Keeping one direction of a positive remainder for a particle on the 4-sphere

(a) A particle on the unit 4-sphere has H = −∇² + V with V = cos θ + 4 cos²θ (ħ²/2m = 1), where θ is the angle from a pole. E₀ is its lowest energy. Compare V with a solvable potential, then improve that bound by the Cauchy–Schwarz inequality.
(b) As in (a), with V = 2 cos θ + 4 cos²θ.
(c) As in (a), with V = 10 cos θ + 4 cos²θ.

Bounds are rounded outwards (lower ones down, upper ones up). Percentages come from the rounded numbers as printed.

(a) The ground state has no node, so work among functions of θ alone. Here ∇²ψ = ψ″ + 3ψ′ cot θ, with weight sin³θ. With c = cos θ ∈ [−1, 1], V = 4c² + c.

Without V, H₀ has the levels n(n + 3), with φ = 1 at energy e₀ = 0 and a gap Δ = 4 above it. The remainder P = V + 1/16 is nonnegative,
  V + 1/16 = 4c² + c + 1/16 = 4(c + 1/8)² ≥ 0
and dropping it gives E₀ ≥ −1/16.

Keep instead P ≥ |Pφ⟩⟨Pφ|/⟨P⟩ and H₀ ≥ e₀ + Δ(1 − |φ⟩⟨φ|). Their sum exceeds e₀ by at least the lower eigenvalue δ of a 2 × 2 matrix on the span of φ and Pφ, with trace Δ + ⟨P²⟩/⟨P⟩ and determinant Δ⟨P⟩. Averaging over the normalized measure, ⟨cⁿ⁺²⟩/⟨cⁿ⟩ = (n + 1)/(n + 5) and odd moments vanish, so ⟨c²⟩ = 1/5 and ⟨c⁴⟩ = 3/35. Then
  ⟨P⟩ = ⟨4c² + c + 1/16⟩ = 4/5 + 1/16 = 69/80
  ⟨P²⟩ = ⟨16c⁴ + 8c³ + 3c²/2 + c/8 + 1/256⟩ = 48/35 + 3/10 + 1/256 = 15011/8960
  trace = 4 + (15011/8960)/(69/80) = 45923/7728 and determinant = 69/20
so E₀ ≥ −1/16 + δ = −1/16 + 45923/15456 − √((45923/15456)² − 69/20) > 0.5896. From above, φ itself gives E₀ ≤ −1/16 + 69/80 = 4/5 = 0.8.

Take ψ = 1 − c/6 − c²/3, so that ψ′ = (2c/3 + 1/6) sin θ. With ⟨c⁶⟩ = 1/21 as well,
  norm = ⟨c⁴/9 + c³/9 − 23c²/36 − c/3 + 1⟩ = 1/105 − 23/180 + 1 = 1111/1260
  kinetic = ⟨−4c⁴/9 − 2c³/9 + 5c²/12 + 2c/9 + 1/36⟩ = −4/105 + 1/12 + 1/36 = 23/315
  potential = ⟨4c⁶/9 + 5c⁵/9 − 22c⁴/9 − 71c³/36 + 11c²/3 + c⟩ = 4/189 − 22/105 + 11/15 = 103/189
and E₀ ≤ (23/315 + 103/189)/(1111/1260) = 2336/3333 < 0.7009.

So 0.5896 ≤ E₀ ≤ 0.7009, a gap of 15% of the zero-point energy (0.762). Numerically (uncertified) E₀ ≈ 0.69992. On the same scale the lower bounds −0.0625 and 0.5896 miss it by 100% and 14%, and the upper bounds 0.8000 and 0.7009 by 13% and 0.13%. The projection recovers 86% of what dropping P lost.

(b) With c = cos θ ∈ [−1, 1], V = 4c² + 2c.

Without V, H₀ has the levels n(n + 3), with φ = 1 at energy e₀ = 0 and a gap Δ = 4 above it. The remainder P = V + 1/4 is nonnegative,
  V + 1/4 = 4c² + 2c + 1/4 = 4(c + 1/4)² ≥ 0
and dropping it gives E₀ ≥ −1/4.

Averaging over the normalized measure, ⟨cⁿ⁺²⟩/⟨cⁿ⟩ = (n + 1)/(n + 5) and odd moments vanish, so ⟨c²⟩ = 1/5 and ⟨c⁴⟩ = 3/35. Then
  ⟨P⟩ = ⟨4c² + 2c + 1/4⟩ = 4/5 + 1/4 = 21/20
  ⟨P²⟩ = ⟨16c⁴ + 16c³ + 6c² + c + 1/16⟩ = 48/35 + 6/5 + 1/16 = 295/112
  trace = 4 + (295/112)/(21/20) = 3827/588 and determinant = 21/5
so E₀ ≥ −1/4 + δ = −1/4 + 3827/1176 − √((3827/1176)² − 21/5) > 0.476. From above, φ itself gives E₀ ≤ −1/4 + 21/20 = 4/5 = 0.8.

Take ψ = 1 − c/2 − c²/4, so that ψ′ = (c/2 + 1/2) sin θ. With ⟨c⁶⟩ = 1/21 as well,
  norm = ⟨c⁴/16 + c³/4 − c²/4 − c + 1⟩ = 3/560 − 1/20 + 1 = 107/112
  kinetic = ⟨−c⁴/4 − c³/2 + c/2 + 1/4⟩ = −3/140 + 1/4 = 8/35
  potential = ⟨c⁶/4 + 9c⁵/8 − c⁴/2 − 9c³/2 + 2c² + 2c⟩ = 1/84 − 3/70 + 2/5 = 31/84
and E₀ ≤ (8/35 + 31/84)/(107/112) = 1004/1605 < 0.626.

So 0.476 ≤ E₀ ≤ 0.626, a gap of 18% of the zero-point energy (0.849). Numerically (uncertified) E₀ ≈ 0.5985. On the same scale the lower bounds −0.250 and 0.476 miss it by 100% and 14%, and the upper bounds 0.800 and 0.626 by 24% and 3.2%. The projection recovers 86% of what dropping P lost.

(c) With c = cos θ ∈ [−1, 1], V = 4c² + 10c.

Without V, H₀ has the levels n(n + 3), with φ = 1 at energy e₀ = 0 and a gap Δ = 4 above it. The remainder P = V + 6 is nonnegative,
  V + 6 = 4c² + 10c + 6 = (c + 1)(4c + 6) ≥ 0
and dropping it gives E₀ ≥ −6.

Averaging over the normalized measure, ⟨cⁿ⁺²⟩/⟨cⁿ⟩ = (n + 1)/(n + 5) and odd moments vanish, so ⟨c²⟩ = 1/5 and ⟨c⁴⟩ = 3/35. Then
  ⟨P⟩ = ⟨4c² + 10c + 6⟩ = 4/5 + 6 = 34/5
  ⟨P²⟩ = ⟨16c⁴ + 80c³ + 148c² + 120c + 36⟩ = 48/35 + 148/5 + 36 = 2344/35
  trace = 4 + (2344/35)/(34/5) = 1648/119 and determinant = 136/5
so E₀ ≥ −6 + δ = −6 + 824/119 − √((824/119)² − 136/5) > −3.631. From above, φ itself gives E₀ ≤ −6 + 34/5 = 4/5 = 0.8.

Take ψ = 1 − 2c + c², so that ψ′ = (2 − 2c) sin θ. With ⟨c⁶⟩ = 1/21 as well,
  norm = ⟨c⁴ − 4c³ + 6c² − 4c + 1⟩ = 3/35 + 6/5 + 1 = 16/7
  kinetic = ⟨−4c⁴ + 8c³ − 8c + 4⟩ = −12/35 + 4 = 128/35
  potential = ⟨4c⁶ − 6c⁵ − 16c⁴ + 44c³ − 36c² + 10c⟩ = 4/21 − 48/35 − 36/5 = −176/21
and E₀ ≤ (128/35 − 176/21)/(16/7) = −31/15 < −2.066.

So −3.631 ≤ E₀ ≤ −2.066, a gap of 40% of the zero-point energy (3.91). Numerically (uncertified) E₀ ≈ −2.0881. On the same scale the lower bounds −6.000 and −3.631 miss it by 100% and 39%, and the upper bounds 0.800 and −2.066 by 74% and 0.57%. The projection recovers 61% of what dropping P lost. Temple's inequality can't use this φ and this gap, because ⟨P⟩ ≥ Δ.